Bottom of the lowest band, from local energies, in a body-centred tetragonal lattice with space group I4̄2d

A particle in the infinite continuum has H = −∇² + V, where

V = 0.6 C₁
C₁ = cos(2x + y) cos z − cos(2x − y) sin z + cos(x + 2y) sin z + cos(x − 2y) cos z

The coordinates are the phases bᵢ·r of the conventional cell's reciprocal basis, so ∇² = ∂x² + ∂y² + 0.75∂z², with energies in units of ħ²b₁²/2m. Reciprocal vectors G = (h, j, l) have integer entries with h + j + l even, and |G|² = h² + j² + 0.75l². Bound the least energy E₀, which is measured from V's mean.

Bounds and percentage ranges are rounded outwards (lower limits down, upper ones up). Percentages come from the printed numbers.

Term by term V ≥ −(0.6×4) = −2.4, and subdividing the cell proves V ≥ v = −1.5. To improve on E₀ ≥ −1.5, write H = (∇ + ∇S)†·(∇ + ∇S) + ε, with S real and periodic. Here ε = V + ∇²S − |∇S|² is the local energy of exp(−S). The first term is nonnegative and annihilates exp(−S), so min ε ≤ E₀ ≤ max ε (Barta).

Build S from C₁. Each symmetrized wave C below has −∇²C = tC, so its coefficient in ∇Cᵢ·∇Cⱼ is that in CᵢCⱼ times (tᵢ + tⱼ − t)/2.

wave | t | size at most
C₁ | 5.75 | 4
C₂ = sin x sin y sin 2z | 5 | 1
C₃ = cos 2x sin 2z − cos 2y sin 2z | 7 | 2
C₄ = sin 3x sin y − sin x sin 3y | 10 | 2
C₅ = cos 3x cos y cos 2z + cos x cos 3y cos 2z | 13 | 2
C₆ = cos 4x sin 2z − cos 4y sin 2z | 19 | 2
C₇ = cos 4x cos 2y + cos 2x cos 4y | 20 | 2
C₈ = sin 3x sin 3y sin 2z | 21 | 1
C₉ = sin 4x sin 2y cos 2z − sin 2x sin 4y cos 2z | 23 | 2

C₁² = 1 + C₂ + (1/2) C₃ + C₄ + C₅ − (1/2) C₆ + (1/2) C₇ − C₈ − (1/2) C₉, so |∇C₁|² = 23/4 + (13/4) C₂ + (9/8) C₃ + (3/4) C₄ − (3/4) C₅ + (15/8) C₆ − (17/8) C₇ + (19/4) C₈ + (23/8) C₉

For S = s₁C₁, ε has mean −5.75 s₁², and its terms include C₁ times 0.6 − 5.75 s₁.

The coefficient 12/115 would make ∇²S cancel V. Tuned for a term-by-term estimate, S = 0.1 C₁ gives
ε = −0.0575 + 0.025 C₁ − 0.0325 C₂ − 0.01125 C₃ − 0.0075 C₄ + 0.0075 C₅ − 0.01875 C₆ + 0.02125 C₇ − 0.0475 C₈ − 0.02875 C₉.
The waves add up to at most 0.37000 in size, so E₀ ≥ −0.4275.

Tuned for the true minimum, S = 0.098 C₁ gives
ε = −0.055223 + 0.0365 C₁ − 0.031213 C₂ − 0.0108045 C₃ − 0.007203 C₄ + 0.007203 C₅ − 0.0180075 C₆ + 0.0204085 C₇ − 0.045619 C₈ − 0.0276115 C₉.
Subdivision proves −0.1845 ≤ ε ≤ 0.091 everywhere.

Since min ε is concave in S, it can be maximized numerically, and then proved by subdivision. The listed waves join S in order of their terms' sizes in the last ε above. The shortfall is measured from the upper end of −0.06246 ≤ E₀ ≤ −0.06245, which Ritz's method and a Schur complement give in 519 fully symmetric functions (the ground state is positive, so it has that symmetry).

waves in S | rounded coefficient of C₁ | E₀ ≥ | relative shortfall | time
C₁ | 0.098 | −0.1845 | 195% | 52 ms
+ C₈, C₉ | 0.10 | −0.1435 | 130% | 0.4 s
+ C₂, C₆, C₇ | 0.10 | −0.0895 | 43% | 2.2 s
+ C₃, C₄, C₅ | 0.10 | −0.0695 | 11% | 0.7 s
+ 9 more from the previous row's ε | 0.10 | −0.0667 | 6.8% | 1.0 s

Add one wave to C₁ and optimize again, for six of the eight others. C₂ with a rounded coefficient of −0.018 gives E₀ ≥ −0.1537 (removing 25% of the shortfall), C₇ with 0.0017 gives −0.1364 (39%) and C₈ with −0.0037 gives −0.1442 (33%). C₃, C₆ and C₉ each remove little or nothing.

Second-order perturbation theory gives −0.6²×1/5.75 ≈ −0.062609, which is provably too low, by 0.23% to 0.26% of |E₀|.